Bazley's bounds for two particles on a sphere, with dipolar repulsion

Two spin-½ fermions on the surface of a sphere in ℝ³ have H = −½(∇₁² + ∇₂²) + V, with V = 8/r³ along the chord r, for unit radius. E is the second level of symmetry ¹D°, whose states are functions of r times (x₁y₂ − x₂y₁)(z₁ − z₂) + (x₁z₂ − x₂z₁)(y₁ − y₂).

Bounds are rounded outwards (lower ones down, upper ones up). Gaps come from the printed numbers.

Write the state as f(r) times the free state with orbital momenta 1 and 2. On f, H = 4 + K + V, and means ⟨…⟩ have the weight r⁵(4 − r²) on [0, 2]. Here Krᵏ = ¼k(k + 8) rᵏ − k(k + 4) rᵏ⁻², so Kr² = −12 + 5r² and Kr⁴ = −32r² + 12r⁴. ⟨Krᵏ⟩ = 0 and ⟨r⟩ = 32/21 give ⟨r⁻³⟩ = 2/5, ⟨r⁻¹⟩ = 24/35, ⟨r²⟩ = 12/5, ⟨r³⟩ = 128/33, ⟨r⁴⟩ = 32/5, ⟨r⁵⟩ = 1536/143, ⟨r⁶⟩ = 128/7, ⟨r⁷⟩ = 2048/65, ⟨r⁸⟩ = 384/7, ⟨r⁹⟩ = 8192/85 and ⟨r¹¹⟩ = 98304/323.

K has eigenfunctions f₀ = 1, f₁ = 1 − (5/12)r² and f₂ = 1 − r² + (7/32)r⁴, at 0, 5 and 12, and ⟨f₁²⟩ = ⟨1 − (5/6)r² + (25/144)r⁴⟩ = 1 − 2 + 10/9 = 1/9 and ⟨f₂²⟩ = ⟨1 − 2r² + (23/16)r⁴ − (7/16)r⁶ + (49/1024)r⁸⟩ = 1 − 24/5 + 46/5 − 8 + 21/8 = 1/40. If P projects on the first n, Schwarz's inequality gives Bazley's V ≥ P(PV⁻¹P)⁻¹P. K plus this smaller operator is an n × n matrix with all other levels untouched, so its levels are lower bounds. V⁻¹ = r³/8 needs
⟨f₀|r³|f₀⟩ = ⟨r³⟩ = 128/33
⟨f₀|r³|f₁⟩ = ⟨r³ − (5/12)r⁵⟩ = 128/33 − 640/143 = −256/429
⟨f₁|r³|f₁⟩ = ⟨r³ − (5/6)r⁵ + (25/144)r⁷⟩ = 128/33 − 1280/143 + 640/117 = 512/1287
⟨f₀|r³|f₂⟩ = ⟨r³ − r⁵ + (7/32)r⁷⟩ = 128/33 − 1536/143 + 448/65 = 64/2145
⟨f₁|r³|f₂⟩ = ⟨r³ − (17/12)r⁵ + (61/96)r⁷ − (35/384)r⁹⟩ = 128/33 − 2176/143 + 3904/195 − 448/51 = −3712/36465
⟨f₂|r³|f₂⟩ = ⟨r³ − 2r⁵ + (23/16)r⁷ − (7/16)r⁹ + (49/1024)r¹¹⟩ = 128/33 − 3072/143 + 2944/65 − 3584/85 + 4704/323 = 60512/692835.
Normalized, V⁻¹ ≈ [[0.4848, −0.2238, 0.02359], [−0.2238, 0.4476, −0.2414], [0.02359, −0.2414, 0.4367]], which is inverted before rounding.
For n = 2, inverting and adding K gives [[2.6812, 1.3406], [1.3406, 7.9047]], with second eigenvalue 5.29295 + √(2.61175² + 1.3406²) ≈ 8.229 < 12, so E − 4 ≥ 8.228.
For n = 3, inverting and adding K gives [[2.9225, 1.9609, 0.9262], [1.9609, 9.4996, 2.3817], [0.9262, 2.3817, 15.5566]], with second eigenvalue 9.048 < 21, so E − 4 ≥ 9.048.

From above, ⟨1/r³ − (5/12)/r⟩ = 2/5 − 2/7 = 4/35 and ⟨1/r³ − (5/6)/r + (25/144)r⟩ = 2/5 − 4/7 + 50/189 = 88/945 give the Ritz matrix [[3.200, 2.743], [2.743, 11.705]], with second eigenvalue 7.4525 + √(4.2525² + 2.743²) ≈ 12.513. Here are the bounds on E − 4, with gaps relative to V's shift of this level, about 4.11.
n | lower | upper | gap
2 | 8.228 | 12.513 | 104%
3 | 9.048 | 9.135 | 2.1%
4 | 9.1020 | 9.1081 | 0.15%
8 | 9.10681 | 9.10708 | 0.0066%
16 | 9.1069266 | 9.1069289 | 5.6×10⁻⁵%
32 | 9.1069282285 | 9.1069282297 | 2.9×10⁻⁸%
Altogether 13.1069282285 ≤ E ≤ 13.1069282297.